How much charge puts FBe¹²⁺'s 5gγ level at −2?

An electron in ℝ³ has H = −½Δ − λ(9/r_A + 4/r_B) in atomic units, with A and B fixed 2 apart. 5gγ is the lowest level with axial angular momentum 4. We enclose the coupling λ at which its energy is −2.

Bounds are rounded outwards (lower ones down, upper ones up), and the denominator ⟨P·WP⟩ is rounded down. Gaps come from the printed bounds.

Put ξ = (r_A+r_B)/2, η = (r_B−r_A)/2 and ψ = (x+iy)⁴e^(−2ξ)P(ξ,η), with AB along z. Times 2r_Ar_B, the equation becomes LP = λWP, with W = 26ξ + 10η ≥ 16 and
LP = −(ξ²−1)(P_ξξ − 4P_ξ) − 10ξ(P_ξ − 2P) − (1−η²)(P_ηη − 4P) + 10ηP_η.
L is symmetric for the weight [(ξ²−1)(1−η²)]⁴e^(−4ξ), under which ξ and η are independent, with ⟨ξ⟩ = 23029/8564, ⟨ξ²⟩ = 132273/17128, ⟨ξ³⟩ = 1622107/68512, ⟨ξ⁴⟩ = 5303297/68512, ⟨η²⟩ = 1/11, ⟨η⁴⟩ = 3/143, ⟨η⁶⟩ = 1/143 and ⟨η⁸⟩ = 7/2431.

λ is the lowest eigenvalue of this problem, and Temple's bound needs a floor ρ under the second. The values of 1/λ are the eigenvalues of the attraction relative to −½Δ + 2. For one charge Z they are (1/2)Z times 1/5 (once), 1/6, 1/7, …, from hydrogen's levels at m = 4. By Weyl's inequality, the sum's second is at most A's second plus B's first. So 1/λ₂ ≤ (9/2)(1/6) + (2)(1/5), and ρ = 20/23 will do. Adding the two top ones already gives λ ≥ 10/13.

L acts as
L(1) = 4 + 20ξ − 4η²,
L(η) = 14η + 20ξη − 4η³,
L(η²) = −2 + 26η² + 20ξη² − 4η⁴,
L(ξ) = −4 − 6ξ + 24ξ² − 4ξη²,
so P = 11 + ξ + 10η + 5η² has LP = 30 + 214ξ + 140η + 24ξ² + 200ξη + 86η² + 96ξη² − 40η³ − 20η⁴ and WP = 286ξ + 110η + 26ξ² + 270ξη + 100η² + 130ξη² + 50η³.
Then ⟨P·LP⟩/⟨P·WP⟩ ≈ 12429.81/15316.48, the mean, is between 0.81153 and 0.81154, so λ ≤ 0.81154. The residual f = LP − 0.81WP is
30 − 17.66ξ + 50.9η + 2.94ξ² − 18.7ξη + 5η² − 9.3ξη² − 80.5η³ − 20η⁴.
Averaged over η, f² is about 1011.3 − 1220.8ξ + 551.95ξ² − 108.81ξ³ + 8.6436ξ⁴, and its exact coefficients give ⟨f²⟩ ≤ 83.8. The variance is at most ⟨f²/W⟩/⟨P·WP⟩, and W ≥ 16 puts that under 83.8/(16×15316.48) ≤ 0.000342. Temple's bound, mean − variance/(ρ − mean), is λ ≥ 0.81153 − 0.000342/(20/23 − 0.81154) ≥ 0.8056.

Goerisch's device recovers what W ≥ 16 wastes: for any polynomial w, ⟨f²/W⟩ ≤ 2⟨fw⟩ − ⟨Ww²⟩ + ⟨(f−Ww)²⟩/16. From 5.24 at w = 0, the best w of degrees (0,1) in ξ and η gives 2.79 (λ ≥ 0.80839), (1,2) gives 2.03 (λ ≥ 0.80924), (1,4) gives 1.43 (λ ≥ 0.80992), (2,6) gives 1.15 (λ ≥ 0.81023) and (4,8) gives 1.10 (λ ≥ 0.81029).

At w = 0, dropping any term but the 11 from 11 + ξ + 10η + 5η² leaves [0.696, 0.821] without 10η, [0.791, 0.813] without 5η² and [0.801, 0.812] without ξ.

Lehmann's method maximizes Temple's bound over all P of given degrees in ξ and η, still with ρ = 20/23. The small w has the same degrees as P, and the large w, which the gap refers to, one more in ξ and two more in η. Each row raises whichever degree turns out to help more.
degrees | λ ≥ (small w) | λ ≥ (large w) | λ ≤ | gap/λ | time
(0,0) | 0.690 | 0.786 | 0.822 | 4.4% | 1 ms
(0,1) | 0.7881 | 0.8051 | 0.8127 | 0.94% | 2 ms
(0,2) | 0.8019 | 0.8086 | 0.8118 | 0.39% | 3 ms
(1,2) | 0.80961 | 0.81067 | 0.81118 | 0.063% | 8 ms
(1,3) | 0.81069 | 0.81097 | 0.81113 | 0.020% | 10 ms
(2,3) | 0.811007 | 0.811080 | 0.811113 | 0.0041% | 30 ms
(2,4) | 0.811072 | 0.811096 | 0.811111 | 0.0018% | 40 ms
(3,4) | 0.8111031 | 0.8111075 | 0.8111100 | 0.00031% | 80 ms
(4,4) | 0.81110696 | 0.81110901 | 0.81110988 | 0.00011% | 0.1 s

By scaling, charges 9 and 4 at the distance 2λ have the energy (−2)/λ². By the virial theorem, distance times energy falls as they part, so FBe¹²⁺ at 2 has 5gγ below (−2)/0.81111 ≤ −2.465.